Building the Kantorovich potential of four electrons on 10 sites of a triangular lattice

A finite lattice model has four electrons, at most one per site. Along two unit vectors at 60°, the sites are A (2,0), B (3,0), C (0,1), D (1,1), E (2,1), F (3,1), G (1,2), H (2,2), J (3,2), K (1,3):

     A B
  C D E F
     G H J
      K

The gate-screened pair energy 100(1/r − 1/√(r² + 9)) is rounded to w = 68, 29, 22, 13, 10, 6 at squared distances r² = 1, 3, 4, 7, 9, 13. The mean occupations are ρ = A 0.45, B 0.25, C 0.95, D 0.65, E 0.35, F 0.25, G 0.4, H 0.25, J 0.2, K 0.25. A plan is a mixture of configurations (lists of occupied sites) with these means, and V is the least mean repulsion of any plan. No quantum state with these occupations has less.

The pair energies are
   B  C  D  E  F  G  H  J  K
A 68 29 68 68 29 29 22 13 13
B    13 29 68 68 22 29 22 13
C       68 22 10 29 13  6 13
D          68 22 68 29 13 22
E             68 68 68 29 29
F                29 68 68 22
G                   68 22 68
H                      68 68
J                         29

Given any potential u on the sites, call a configuration's repulsion minus its sum of u its net energy. If c is the lowest of the 210 net energies, averaging gives V ≥ c + Σ u_i ρ_i. Start from the Hartree potential Σ_{j≠i} w_ij ρ_j, rounded: u = A 143, B 126, C 90, D 174, E 187, F 125, G 160, H 147, J 86, K 101. The lowest is BDGJ, with c = 176 − 126 − 174 − 160 − 86 = −370, so V ≥ −370 + 534.35 = 164.35.

If every lowest configuration has at most k electrons in a set S, but ρ(S) > k, raising u on S by δ gains δ(ρ(S) − k), until a fuller configuration ties. Each step scans many sets for an S with a large gain. It lists the configurations that are lowest, then one that ties with them soonest and its present net energy. A site written twice counts double, and is raised by 2δ.
1. S = CEH has ρ = 1.55 but gets none from BDGJ. ACFG has 1 there, at 155 − 143 − 90 − 125 − 160 = −363, so δ = 7. Now u = (143, 126, 97, 174, 194, 125, 160, 154, 86, 101), c = −370, V ≥ 175.2.
2. S = CDGK has ρ = 2.25 but gets 2 from ACFG, BCDH, BDGJ. CDEK has 3 there, at 222 − 97 − 174 − 194 − 101 = −344, so δ = 26. Now u = (143, 126, 123, 200, 194, 125, 186, 154, 86, 127), c = −422, V ≥ 181.7.
3. S = ACDJ has ρ = 2.25 but gets 2 from ACFG, BCDH, BDGJ, CDEK. ACGJ has 3 there, at 128 − 143 − 123 − 186 − 86 = −410, so δ = 12. Now u = (155, 126, 135, 212, 194, 125, 186, 154, 98, 127), c = −446, V ≥ 184.7.
4. S = ABCDEFJ has ρ = 3.1 but gets 3 from ACFG, ACGJ, BCDH, BDGJ, CDEK. CDEJ has 4 there, at 206 − 135 − 212 − 194 − 98 = −433, so δ = 13. Now u = (168, 139, 148, 225, 207, 138, 186, 154, 111, 127), c = −485, V ≥ 186.
5. S = ACD has ρ = 2.05 but gets at most 2 from ACFG, ACGJ, BCDH, BDGJ, CDEJ, CDEK. ACDH has 3 there, at 229 − 168 − 148 − 225 − 154 = −466, so δ = 19. Now u = (187, 139, 167, 244, 207, 138, 186, 154, 111, 127), c = −523, V ≥ 186.95.
6. S = ABDEG has ρ = 2.1 but gets 2 from ACDH, ACFG, ACGJ, BCDH, CDEJ, CDEK. ADGJ has 3 there, at 213 − 187 − 244 − 186 − 111 = −515, so δ = 8. Now u = (195, 147, 167, 252, 215, 138, 194, 154, 111, 127), c = −539, V ≥ 187.75.
7. S = ABE has ρ = 1.05 but gets 1 from ACDH, ACFG, ACGJ, ADGJ, BCDH, CDEJ, CDEK. ACEK has 2 there, at 174 − 195 − 167 − 215 − 127 = −530, so δ = 9. Now u = (204, 156, 167, 252, 224, 138, 194, 154, 111, 127), c = −548, V ≥ 188.2.
8. S = ABCDEG has ρ = 3.05 but gets 3 from ACDH, ACEK, ACFG, ACGJ, ADGJ, BCDH, CDEJ, CDEK. ACEG has 4 there, at 245 − 204 − 167 − 224 − 194 = −544, so δ = 4. Now u = (208, 160, 171, 256, 228, 138, 198, 154, 111, 127), c = −560, V ≥ 188.4.
9. S = AABBCCDDEFGJK has ρ = 6.05 but gets 6 from ACDH, ACEG, ACEK, ACFG, ACGJ, ADGJ, BCDH, CDEJ, CDEK. BCDG has 7 there, at 229 − 160 − 171 − 256 − 198 = −556, so δ = 4. Now u = (216, 168, 179, 264, 232, 142, 202, 154, 115, 131), c = −584, V ≥ 188.6.

The lowest configurations can now be mixed into ρ, and such a plan attains the bound:
probability | configuration | repulsion | sum of u
0.25 | ACFG | 29 + 29 + 29 + 10 + 29 + 29 = 155 | 739
0.2 | BCDH | 13 + 29 + 29 + 68 + 13 + 29 = 181 | 765
0.2 | CDEK | 68 + 22 + 13 + 68 + 22 + 29 = 222 | 806
0.1 | CDEJ | 68 + 22 + 6 + 68 + 13 + 29 = 206 | 790
0.05 | ACDH | 29 + 68 + 22 + 68 + 13 + 29 = 229 | 813
0.05 | ACEG | 29 + 68 + 29 + 22 + 29 + 68 = 245 | 829
0.05 | ACGJ | 29 + 29 + 13 + 29 + 6 + 22 = 128 | 712
0.05 | ADGJ | 68 + 29 + 13 + 68 + 13 + 22 = 213 | 797
0.05 | BCDK | 13 + 29 + 13 + 68 + 13 + 22 = 158 | 742
Hence V = 0.25·155 + 0.2·181 + 0.2·222 + 0.1·206 + 0.05·229 + 0.05·245 + 0.05·128 + 0.05·213 + 0.05·158 = 188.6, which is 78.65 below the mean field, Σ_{i<j} w_ij ρ_i ρ_j ≈ 267.25. Relative to that 78.65, the gap was 31% initially, 8.8% after step 2, 2.1% after step 5, 0.51% after step 7 and 0.25% after step 8.

Other starting points would have given:
trial potential | u, rounded | lowest | V ≥ | gap
zero | 0, 0, 0, 0, 0, 0, 0, 0, 0, 0 | BCJK | 96 | 118%
the Fermi–Amaldi potential, 3/4 of Σ_{j≠i} w_ij ρ_j | 107, 95, 68, 131, 140, 94, 120, 110, 64, 76 | BDJK | 163.45 | 32%
the potential of ρ less the one unit of charge nearest the site (its own first) | 105, 75, 87, 151, 143, 74, 119, 96, 43, 54 | ACFG | 179.05 | 12%